One qubit and three modes with transverse and anisotropic coupling

With Pauli matrices X, Y, Z and untruncated oscillators a, b and c, in units of a's quantum,
H = 0.5Z + a†a + 2b†b + 1.5c†c + 0.8X(a + a†) + [(0.8X + 0.4iY)b† + h.c.] + 0.5X(c + c†).
Bound the ground energy E from below, by sums of squares and by constraints on the ground state's moments.

Bounds are rounded outwards (lower ones down, upper ones up). Gaps and percentages come from the printed numbers, unless stated otherwise.

H is real and commutes with Z(−1)^(a†a + b†b + c†c). A Ritz state with up to 10 quanta gives E ≤ −1.39460515, which is S ≈ 0.895 below the uncoupled level at −0.500. Dropping the squares A†A with A = 0.8X + a, 2A†A with A = 0.4X + 0.2iY + b and 1.5A†A with A = (1/3)X + c leaves −181/150 + 0.82Z, so E ≥ −2.0267, a gap of 0.71 S.

Any other squares A†A may be dropped too, if what remains acts on the qubit alone. Letting A combine a, a†, b, b†, c, c† and qubit operators of the same symmetry gives −1.5639, closing 73% of that gap. Further terms in A, the best pair first, with the runners-up in brackets:
Za and Za†: −1.4625, 89% closed (in their place, the pair with Zb would reach about −1.4787 and that with Zc −1.5316).
Zb and Zb†: −1.4318, 94% closed (in their place, the pair with Zc would reach about −1.4510).
Zc and Zc†: −1.4258, 95% closed.

Pruned and rounded, such a certificate is H = R + Σ Qᵢⱼvᵢ†vⱼ, with Q positive semidefinite and given by its lower triangle:
v = (X, iY, b, b†, c, c†, Za, Za†),
Q = [0.587; −0.25, 0.707; 0.662, 0.212, 1.924; 0.138, −0.188, 0, 0.076; 0.454, −0.064, −0.035, 0.039, 1.479; 0.046, −0.064, −0.039, 0.035, 0, 0.021; −0.1, 0.652, 0.076, −0.093, 0.044, 0.006, 0.904; −0.1, 0.148, 0.093, −0.076, −0.006, −0.044, 0, 0.096].
Expanding reproduces H's terms with oscillators, for example:
Xa: 0.652 + 0.148 = 0.8
Xb: 0.662 + 0.138 = 0.8
iYb: −0.212 − 0.188 = −0.4
Xc: 0.454 + 0.046 = 0.5
a†a: 0.904 + 0.096 = 1
b†b: 1.924 + 0.076 = 2
c†c: 1.479 + 0.021 = 1.5
iYa: 0.1 − 0.1 = 0
iYc: 0.064 − 0.064 = 0
bc: −0.039 + 0.039 = 0
What remains is R = −1.487, so E ≥ −1.487. This short version closes 85% of the first gap.

Allowing every A that is linear in the oscillators is the same as minimizing ⟨H⟩ over moments of degree 2 with all ⟨A†A⟩ ≥ 0, and gives −1.4258. An eigenstate also has ⟨[H, O]⟩ = 0, which that optimum violates. Of the most violated cases, these four gain most, with shares from unrounded bounds:
[H, Xa] = −0.8 − Xa + iYa − 0.8(Zab − Zb†a) has the mean 0.095. Imposed alone, it closes 18% of what is left.
[H, Xb] = −0.8 + 0.4Z − 2Xb + iYb − 0.8(Zb² − Zb†b) has the mean 0.066. Imposed alone, it closes 3.9% of what is left.
[H, Xc] = −0.5 − 1.5Xc + iYc − 0.8(Zbc − Zb†c) has the mean 0.045. Imposed alone, it closes 2.6% of what is left.
[H, iYa] = −0.8Z + Xa − iYa − 1.6(Za² + Za†a + Zab + Zb†a) − Zac − Zc†a has the mean 0.11. Imposed alone, it closes 2.3% of what is left.
A ground state has ⟨O†[H, O]⟩ ≥ 0 as well, since O cannot lower its energy. The cases that limit the fourth moments are
O = a²: ⟨1.6Xa†²a + 2a†²a²⟩ ≤ 0.
O = ab: ⟨0.8(Xa†b†a + Xa†b†b) + 0.4iYa†b†a + 3a†b†ab⟩ ≤ 0.
O = ac: ⟨0.5Xa†c†a + 0.8Xa†c†c + 2.5a†c†ac⟩ ≤ 0.
O = b²: ⟨1.6Xb†²b + 0.8iYb†²b + 4b†²b²⟩ ≤ 0.
O = bc: ⟨0.5Xb†c†b + 0.8Xb†c†c + 0.4iYb†c†c + 3.5b†c†bc⟩ ≤ 0.
O = c²: ⟨Xc†²c + 3c†²c²⟩ ≤ 0.

In the table O runs over the products whose commutator fits the degree, and ⟨Oᵢ†[H, Oⱼ]⟩ is a positive matrix.
constraints | moments | lower bound | gap/S | time
degree 2: squares | 31 | −1.4258 | 0.035 | 10 ms
and [H, O] | 31 | −1.4109 | 0.018 | 10 ms
and O†[H, O] | 31 | −1.4109 | 0.018 | 20 ms
degree 4: squares alone | 219 | −1.4258 | 0.035 | 0.1 s
and O†[H, O] for O = a², ab, ac, b², bc, c² | 219 | −1.3963 | 0.0019 | 80 ms
and [H, O] | 219 | −1.39518 | 6.4e-4 | 0.1 s
and O†[H, O] | 219 | −1.39460520 | 5.6e-8 | 0.3 s
Squares of degree 4 alone gain nothing, as their quartic terms cannot cancel. The solver's residuals are bounded with the ground state's ‖aᵏψ‖ ≤ 0.8ᵏ, ‖bᵏψ‖ ≤ 0.6ᵏ and ‖cᵏψ‖ ≤ (1/3)ᵏ, which follow from taking those powers for O. Maximizing ⟨H⟩ under the last row's constraints gives E ≤ −1.39442 with no trial state.

With ⟨H⟩ held below the Ritz bound, the sixth row encloses these moments of the equal mixture of ground states:
moment | first row's optimum (uncertified) | proved
⟨Z⟩ | −0.470 | [−0.482, −0.479]
⟨Xa⟩ | −0.599 | [−0.543, −0.540]
⟨Xb⟩ | −0.388 | [−0.3671, −0.3667]
⟨iYb⟩ | 0.184 | [0.1824, 0.1835]
⟨Xc⟩ | −0.268 | [−0.2482, −0.2475]
⟨a²⟩ | 0.479 | [0.432, 0.435]
⟨a†a⟩ | 0.385 | [0.320, 0.323]
⟨b†b⟩ | 0.153 | [0.1366, 0.1371]
⟨c†c⟩ | 0.076 | [0.0655, 0.0660]